The Ising ferromagnet in a field on a two-dimensional net with coordination 3, 4 and 5, from its Lee–Yang zeros

The infinite net has sites A, B and C in each cell (r₁,r₂). The bonds are A–B, A–C(−1,−1), A–C(−1,1), B–C, B–C(0,−1), B–C(0,1) and their translates, where a bare letter means cell 0. Relative to all spins up, each bond of unlike spins has weight u = e^(−2βJ) = 2/5, and each down spin z = e^(−2βh) = 1/2. Bound p = lim (ln Z)/N per site.

Bounds, including that on the zeros' angle, are rounded outwards (lower ones down, upper ones up). Gaps come from the printed numbers.

By Lee and Yang all zeros lie at z = e^(iθ), so p is the mean of g(x) = ½ ln(1/4 + (1/2)x) over x = 2 − 2cos θ in [0, 4], and g's derivatives alternate in sign. The cluster expansion p = Σ bₖzᵏ gives cₖ = ⟨cos kθ⟩ = −k bₖ, and then ⟨x⟩ = 2 − 2c₁, ⟨x²⟩ = 6 − 8c₁ + 2c₂, and so on.

A cell has one site of coordination 3, one site of coordination 4 and one site of coordination 5, six bonds, no triangles and two four-rings. Expanding the density of down spins on Weitz's tree of self-avoiding walks gives, per cell of three sites:
3b₁ = u³ + u⁴ + u⁵, so c₁ = −104/3125
3b₂ = u⁵ + (3/2)u⁶ + 2u⁷ − (5/2)u⁸ − 3u⁹ − (1/2)u¹⁰, so c₂ ≈ −0.01146
3b₃ = u⁷ + 10u⁸ − (2/3)u⁹ − 18u¹⁰ − 9u¹¹ + (7/3)u¹² + 9u¹³ + 6u¹⁴ + (1/3)u¹⁵, so c₃ ≈ −0.005868
3b₄ = 12u⁹ + (37/2)u¹⁰ − 20u¹¹ − (253/4)u¹² − 44u¹³ + 49u¹⁴ + 98u¹⁵ + (107/4)u¹⁶ − 36u¹⁷ − (63/2)u¹⁸ − 10u¹⁹ − (1/4)u²⁰, so c₄ ≈ −0.004173
3b₅ = 6u¹⁰ + 43u¹¹ + 31u¹² − 97u¹³ − 279u¹⁴ − (884/5)u¹⁵ + 485u¹⁶ + 683u¹⁷ − 90u¹⁸ − 588u¹⁹ − (1714/5)u²⁰ + 46u²¹ + 175u²² + 90u²³ + 15u²⁴ + (1/5)u²⁵, so c₅ ≈ −0.002772
3b₆ = 3u¹¹ + 57u¹² + 102u¹³ + (123/2)u¹⁴ − (1586/3)u¹⁵ − 1493u¹⁶ + 135u¹⁷ + 3601u¹⁸ + 2884u¹⁹ − 2127u²⁰ − (15790/3)u²¹ − (4791/2)u²² + 2668u²³ + (19597/6)u²⁴ + 668u²⁵ − (1509/2)u²⁶ − 647u²⁷ − 216u²⁸ − 21u²⁹ − (1/6)u³⁰, so c₆ ≈ −0.002050
The next cₖ are about −0.00156, −0.00123, −0.000991, −0.000808.

For k = 0, 1, …, the moments mₖ = ⟨xᵏ⟩ begin 1, 6458/3125, then about 6.24333, 20.8727, 73.1714, 263.678. The means of (4 − x)xᵏ begin 6042/3125, then about 2.02291, 4.10065, 10.3193, 29.0071. These means, and the rules and series below, use the unrounded cₖ.

A Gauss, Radau or Lobatto rule replaces the spectrum by a few weighted nodes with the same moments up to order K, fixing none, one or both ends of x's range as nodes. The others are the roots of a polynomial that is orthogonal under the weight which vanishes at those ends. The rule integrates a Hermite interpolant of g, whose remainder has one sign, so rules with a node at 0 give lower bounds and the others upper bounds.
K = 1: Lobatto gives 0.4834 g(0) + 0.5166 g(4) ≈ −0.335 + 0.209, so p ≥ −0.126.
   Gauss gives g(2.067), so p ≤ 0.125.
K = 2: Radau gives 0.3160 g(0) + 0.6840 g(3.021) ≈ −0.219 + 0.193, so p ≥ −0.026.
   Radau gives 0.6546 g(1.046) + 0.3454 g(4) ≈ −0.084 + 0.140, so p ≤ 0.056.
K = 3: Lobatto gives 0.2339 g(0) + 0.50582 g(2.0271) + 0.2603 g(4) ≈ −0.1621 + 0.0592 + 0.1055, so p ≥ 0.002.
   Gauss, from the roots of x² − 4.04046x + 2.10653, gives 0.4835 g(0.6150) + 0.5165 g(3.426) ≈ −0.141 + 0.174, so p ≤ 0.033.
K = 4: Radau, from the roots of x² − 5.029x + 5.093, gives 0.1853 g(0) + 0.3993 g(1.406) + 0.4154 g(3.623) ≈ −0.128 − 0.010 + 0.150, so p ≥ 0.012.
   Radau, from the roots of x² − 3.0386x + 1.0583, gives 0.3823 g(0.4013) + 0.40928 g(2.637) + 0.20845 g(4) ≈ −0.152 + 0.092 + 0.085, so p ≤ 0.025.

Gaps are relative to the last row's midpoint, p ≈ 0.0184, and K = 9 is skipped.
K | p ≥ | p ≤ | gap/p
5 | 0.0158 | 0.0209 | 28%
6 | 0.0173 | 0.0195 | 12%
7 | 0.01793 | 0.01888 | 5.2%
8 | 0.01819 | 0.01862 | 2.3%
10 | 0.018364 | 0.018450 | 0.47%
These rules and 10 exact moments took 2 s. Up to K = 2 the lower rules don't beat the trivial p ≥ 0. The cluster expansion begins with about 0.01664 + 0.001432 + 0.0002445 + 6.521×10⁻⁵ ≈ 0.01838. Over a range of z, until the bounds grow wide, K = 8 gives:
z | p ≥ | p ≤
1/10 | 0.003387 | 0.003388
1/4 | 0.008712 | 0.008714
1/2 | 0.01819 | 0.01862

The magnetization is M = ⟨(3/4)/(1/4 + (1/2)x)⟩. That function's derivatives have the opposite signs, so the K = 10 rules swap sides and give 0.9577 ≤ M ≤ 0.9597. The lowest node of the upper rule for p, x = 0.0846, proves that zeros come within 0.292 radians of z = 1.